Weighted Anderson clusters for the spin-3/2 Heisenberg J₁–J₂ chain with biquadratic and bicubic exchange

Each site n ∈ ℤ has a spin Sₙ of length 3/2 (ħ = 1), and

H = Σₙ [Sₙ·Sₙ₊₁ + 0.5 Sₙ·Sₙ₊₂ − 0.2 (Sₙ·Sₙ₊₁)² − 0.1 (Sₙ·Sₙ₊₂)² + 0.1 (Sₙ·Sₙ₊₁)³].

Bound the ground-state energy per site, e, by sharing each coupling among its copies in a finite cluster, equally and then optimally.

Gaps come from the printed, rounded bounds.

If the translates of K add up to H, then e is at least K's lowest level. All bounds are verified and rounded outwards. On S₁S₂S₃, equal shares give

K = (1/2) (S₁·S₂ + S₂·S₃ + S₁·S₃) − (1/10) [(S₁·S₂)² + (S₂·S₃)² + (S₁·S₃)²] + (1/20) [(S₁·S₂)³ + (S₂·S₃)³].

The sectors of K begin at −693/128 ≈ −5.414 for total spin ½ (2 multiplets), −7.9622 for 3/2 (4), −3.494 for 5/2 (3), 171/320 ≈ 0.534 for 7/2 (2) and 1917/640 ≈ 2.995 for 9/2 (1). So e ≥ −7.963.

On S₁…S₅, equal shares give

K = (1/4) (S₁·S₂ + S₂·S₃ + S₃·S₄ + S₄·S₅) + (1/6) (S₁·S₃ + S₂·S₄ + S₃·S₅) − (1/20) [(S₁·S₂)² + (S₂·S₃)² + (S₃·S₄)² + (S₄·S₅)²] − (1/30) [(S₁·S₃)² + (S₂·S₄)² + (S₃·S₅)²] + (1/40) [(S₁·S₂)³ + (S₂·S₃)³ + (S₃·S₄)³ + (S₄·S₅)³].

The lowest sectors of K begin at −6.851 for total spin ½ (20 multiplets), −7.908 for 3/2 (34), −6.182 for 5/2 (36) and −4.768 for 7/2 (30). So e ≥ −7.908.

The lowest multiplet has ⟨S₁·S₂⟩ = −3.26, ⟨S₂·S₃⟩ = −1.95, ⟨S₃·S₄⟩ = −1.95 and ⟨S₄·S₅⟩ = −3.26; ⟨S₁·S₃⟩ = 1.46, ⟨S₂·S₄⟩ = 0.59 and ⟨S₃·S₅⟩ = 1.46; ⟨(S₁·S₂)²⟩ = 11.95, ⟨(S₂·S₃)²⟩ = 8.37, ⟨(S₃·S₄)²⟩ = 8.37 and ⟨(S₄·S₅)²⟩ = 11.95; ⟨(S₁·S₃)²⟩ = 5.21, ⟨(S₂·S₄)²⟩ = 4.94 and ⟨(S₃·S₅)²⟩ = 5.21; ⟨(S₁·S₂)³⟩ = −42.89, ⟨(S₂·S₃)³⟩ = −23.95, ⟨(S₃·S₄)³⟩ = −23.95 and ⟨(S₄·S₅)³⟩ = −42.89. To first order, moving part of a positive coupling to a copy with a higher mean, or of a negative coupling to a copy with a lower mean, raises the level, though the joint optimum need not follow this for every copy. Optimizing and rounding gives

K = 0.06 S₁·S₂ + 0.44 S₂·S₃ + 0.44 S₃·S₄ + 0.06 S₄·S₅ + 0.12 S₁·S₃ + 0.26 S₂·S₄ + 0.12 S₃·S₅ − 0.02 (S₁·S₂)² − 0.08 (S₂·S₃)² − 0.08 (S₃·S₄)² − 0.02 (S₄·S₅)² − 0.06 (S₁·S₃)² + 0.02 (S₂·S₄)² − 0.06 (S₃·S₅)² + 0.02 (S₁·S₂)³ + 0.03 (S₂·S₃)³ + 0.03 (S₃·S₄)³ + 0.02 (S₄·S₅)³.

The lowest sectors of K begin at −7.004 for total spin ½, −7.625 for 3/2, −6.832 for 5/2, −6.280 for 7/2 and −6.306 for 9/2. So e ≥ −7.625. This cluster's −7.618 in the table below uses the shares before rounding.

Matrix-product states of bond dimension χ give e ≤ −6.670 (χ = 2), −7.232 (χ = 4), −7.329 (χ = 8), −7.358 (χ = 16), −7.366 (χ = 32) and −7.367 (χ = 48). The table has each cluster's lower bound with equal shares, that level's total spin, and the bound with optimized shares. A gap is the distance to −7.367 as a fraction of that bound's depth below the infinite-temperature energy of −105/64.

cluster | states | equal shares | total spin | gap | optimized | gap | time
S₁S₂S₃ | 64 | −7.963 | 3/2 | 10% | −7.963 | 10% | 0.02 s
S₁…S₄ | 256 | −8.876 | 0 | 26% | −7.963 | 10% | 0.03 s
S₁…S₅ | 1024 | −7.908 | 3/2 | 9.4% | −7.618 | 4.4% | 0.3 s
S₁…S₆ | 4096 | −8.234 | 0 | 15% | −7.618 (unconverged) | 4.4% | 7 s
S₁…S₇ | 16384 | −7.795 | 3/2 | 7.5% | −7.507 (unconverged) | 2.4% | 11 s

So −7.507 ≤ e ≤ −7.367. The lower bound comes from the row S₁…S₇, by a separate certificate that is not printed. Optimized, S₁…S₅ already beats the −7.795 of seven spins with equal shares.

The best trial state, averaged over n, has ⟨Sₙ·Sₙ₊₁⟩ = −2.522, ⟨Sₙ·Sₙ₊₂⟩ = 1.347, ⟨(Sₙ·Sₙ₊₁)²⟩ = 9.609, ⟨(Sₙ·Sₙ₊₂)²⟩ = 4.918 and ⟨(Sₙ·Sₙ₊₁)³⟩ = −31.055 (uncertified).

Periodic rings have the uncertified energies per site −7.6163 for 6 sites (below [−7.507, −7.367]), −7.0680 for 7 (above) and −7.5043 for 8 (inside).